A lower bound worked in full for the silylperoxy radical (H₃SiOO), (3e, 3o)

The model geometry is Cs, with these bond lengths in Å: O1–O2 1.32; Si–O2 1.74; Si–H1 1.48; Si–H2, Si–H3 1.48. Angles: O1–O2–Si 108°, H1–Si–O2 104°, H2–Si–O2 108°. Dihedrals: H2–Si–O2–O1 −61°, H1–Si–O2–O1 180°. H is the Coulomb Hamiltonian of 3 electrons in the 3 natural orbitals of a ²A″ CASSCF/def2-SVP solution, with 15 inner orbitals (12 a′, 3 a″) kept full.

Orbitals (Cs labels; main atomic weights):
1 (a′): σ(Si–H1); H1 1s 55%, Si 3p 31%
2 (a″): O1 2p
3 (a′): σ*(Si–H1); H1 1s 42%, Si 3p 29%

With E_pq = Σ_σ a†_pσ a_qσ, and leaving out the constant energy of the nuclei and inner orbitals, H = Σ h_pq E_pq + ½ Σ (pq|rs)(E_pq E_rs − δ_qr E_ps). The integrals below, rounded to whole millihartrees (mEh), define this finite model, whose lower bounds say nothing about the continuum. Those not related to them by permutation symmetry are zero.
h₁₁ = −1305, h₂₂ = −915, h₃₃ = −595, h₁₃ = 66
(11|11) = 585, (22|22) = 741, (33|33) = 594, (11|22) = 166, (11|33) = 567, (22|33) = 174
(13|13) = 140, (23|23) = 1
(11|13) = −89, (13|22) = 22, (13|33) = −105

Enclose its lowest doublet energy E by a trial state and a certificate short enough to check.

Energy bounds are rounded outwards (lower ones down, upper ones up), and floors on eigenvalues and the certificate's constant are rounded down. Gaps come from the printed energies.

The determinant Φ with occupations |210⟩ has E₀ = 2h₁₁ + h₂₂ + (11|11) + 2(11|22) = −2608. These orthogonal functions have its spin:
E₃₁²Φ/2, with coupling to Φ (13|13) = 140, lies −2h₁₁ + 2h₃₃ − (11|11) + (33|33) − 2(11|22) + 2(22|33) − (23|23) = 1444 above it
On Φ and these, H − E₀ has the lower triangle [0; 140, 1444]. The coefficients 1, −0.1 give E ≤ −2608 − 13.56/1.01 ≤ −2621.42. Full CI, which is numerically exact, gives E ≤ −2621.449, so the correlation energy E₀ − E is 13.449 mEh.

On 3 electrons, H is a sum over pairs of K = (h + h′)/2 + v, where h and h′ act on the pair's two electrons and v is their repulsion. A doublet has on average 1.5 singlet and 1.5 triplet pairs. Each costs at least K's lowest eigenvalue for its spin (the D condition). The normalized pair 11 has 2×(−1305)/2 + 585 = −720.0, and 12 has (−1305 − 915)/2 + 166 ± 0. Here are K's blocks, as rounded lower triangles, each with a floor on its eigenvalues that was proved by exact elimination.
Singlet 11, 13, 22, 33: [−720.0; −79.2, −243.0; 0, 0, −174.0; 140.0, −101.8, 1.0, −1.0] ≥ −753.4
Singlet 12, 23: [−944.0; 55.0, −580.0] ≥ −952.2
Triplet 12, 23: [−944.0; −55.0, −582.0] ≥ −952.2
Triplet 13: −523.0
So E ≥ −1.5×952.2 − 1.5×952.2 = −2856.6, a gap of 1748% of the correlation energy.

Holes give the Q condition. The full shell has the Fock elements F₁₁ = −1305 + 585 + 2×166 + 2×567 − 140 = 606, F₂₂ = −915 + 741 + 2×166 + 2×174 − 1 = 505, F₃₃ = −595 + 594 + 2×567 − 140 + 2×174 − 1 = 1340 and F₁₃ = −84, and the energy tr(h + F) = −364. Its 3 holes have −F for h and the same repulsion, and form 1.5 singlet and 1.5 triplet pairs.
Singlet 11, 13, 22, 33: [−21.0; −66.5, −266.0; 0, 0, 236.0; 140.0, −89.1, 1.0, −746.0] ≥ −783.3
Singlet 12, 23: [−389.5; 64.0, −747.5] ≥ −758.6
Triplet 12, 23: [−389.5; −64.0, −749.5] ≥ −760.6
Triplet 13: −546.0
So E ≥ −364 − 1.5×783.3 − 1.5×760.6 ≥ −2679.9, a gap of 435%.

Subtracting squares first does better. Let γ_pq = ⟨E_pq⟩ and Γ_pq,rs = Σ_στ ⟨a†_pσ a†_qτ a_sτ a_rσ⟩ = Γ_qp,sr = Γ_rs,pq in a real state, so that ⟨H⟩ = Σ h_pq γ_pq + ½ Σ (pr|qs) Γ_pq,rs. ‖B‖² is ⟨B†B⟩ summed over any spin components, and P†_pq = a†_p↑a†_q↓ + a†_q↑a†_p↓ (one term if p = q).
s₁ = ‖P†₁₁ − 0.22P†₁₃ + 0.1P†₃₃‖² = 1.1068 − 1.0484γ₁₁ − 0.0584γ₃₃ + 0.484γ₁₃ + 0.5Γ₁₁,₁₁ + 0.0484Γ₁₃,₁₃ + 0.0484Γ₁₃,₃₁ + 0.005Γ₃₃,₃₃ − 0.44Γ₁₁,₁₃ + 0.1Γ₁₁,₃₃ − 0.044Γ₁₃,₃₃
s₂ = ‖P†₁₃ + 0.22P†₁₁ + 0.02P†₃₃‖² = 2.0488 − 1.0484γ₁₁ − 1.0004γ₃₃ − 0.48γ₁₃ + 0.0242Γ₁₁,₁₁ + Γ₁₃,₁₃ + Γ₁₃,₃₁ + 0.0002Γ₃₃,₃₃ + 0.44Γ₁₁,₁₃ + 0.0044Γ₁₁,₃₃ + 0.04Γ₁₃,₃₃

In ⟨H⟩ − 705.5s₁ − 248.2s₂, these coefficients change:
constant: −1.1068×705.5 − 2.0488×248.2 ≥ −1289.36
γ₁₁: −1305 + 1.0484×705.5 + 1.0484×248.2 ≈ −305.14
γ₃₃: −595 + 0.0584×705.5 + 1.0004×248.2 ≈ −305.5
γ₁₃: 132 − 0.484×705.5 + 0.48×248.2 ≈ −90.33
Γ₁₁,₁₁: 292.5 − 0.5×705.5 − 0.0242×248.2 ≈ −66.26
Γ₁₃,₁₃: 567 − 0.0484×705.5 − 248.2 ≈ 284.65
Γ₁₃,₃₁: 140 − 0.0484×705.5 − 248.2 ≈ −142.35
Γ₃₃,₃₃: 297 − 0.005×705.5 − 0.0002×248.2 ≈ 293.42
Γ₁₁,₁₃: −178 + 0.44×705.5 − 0.44×248.2 ≈ 23.21
Γ₁₁,₃₃: 140 − 0.1×705.5 − 0.0044×248.2 ≈ 68.36
Γ₁₃,₃₃: −210 + 0.044×705.5 − 0.04×248.2 ≈ −188.89
Sharing each, unrounded, among its equal moments gives new integrals, and a new K.
Singlet 11, 13, 22, 33: [−437.65; −15.52, −163.01; 0, 0, −174.00; 68.36, −165.50, 1.00, 281.35] ≥ −444.10
Singlet 12, 23: [−444.07; −0.58, −435.25] ≥ −444.11
Triplet 12, 23: [−444.07; 0.58, −437.25] ≥ −444.12
Triplet 13: at least 121.67
So E ≥ −1289.36 − 1.5×444.11 − 1.5×444.12 ≥ −2621.71, a gap of 1.9%, and with the short trial state −2621.71 ≤ E ≤ −2621.42.

What each square buys, with the weights optimized afresh each time:
square | E ≥ with those up to it | E ≥ with all but it
s₁ | −2625.0 | −2857
s₂ | −2621.7 | −2625.0

A semidefinite program over all squares of aa, a†a† and a†a (DQG) certifies −2621.450 (within 0.002 mEh).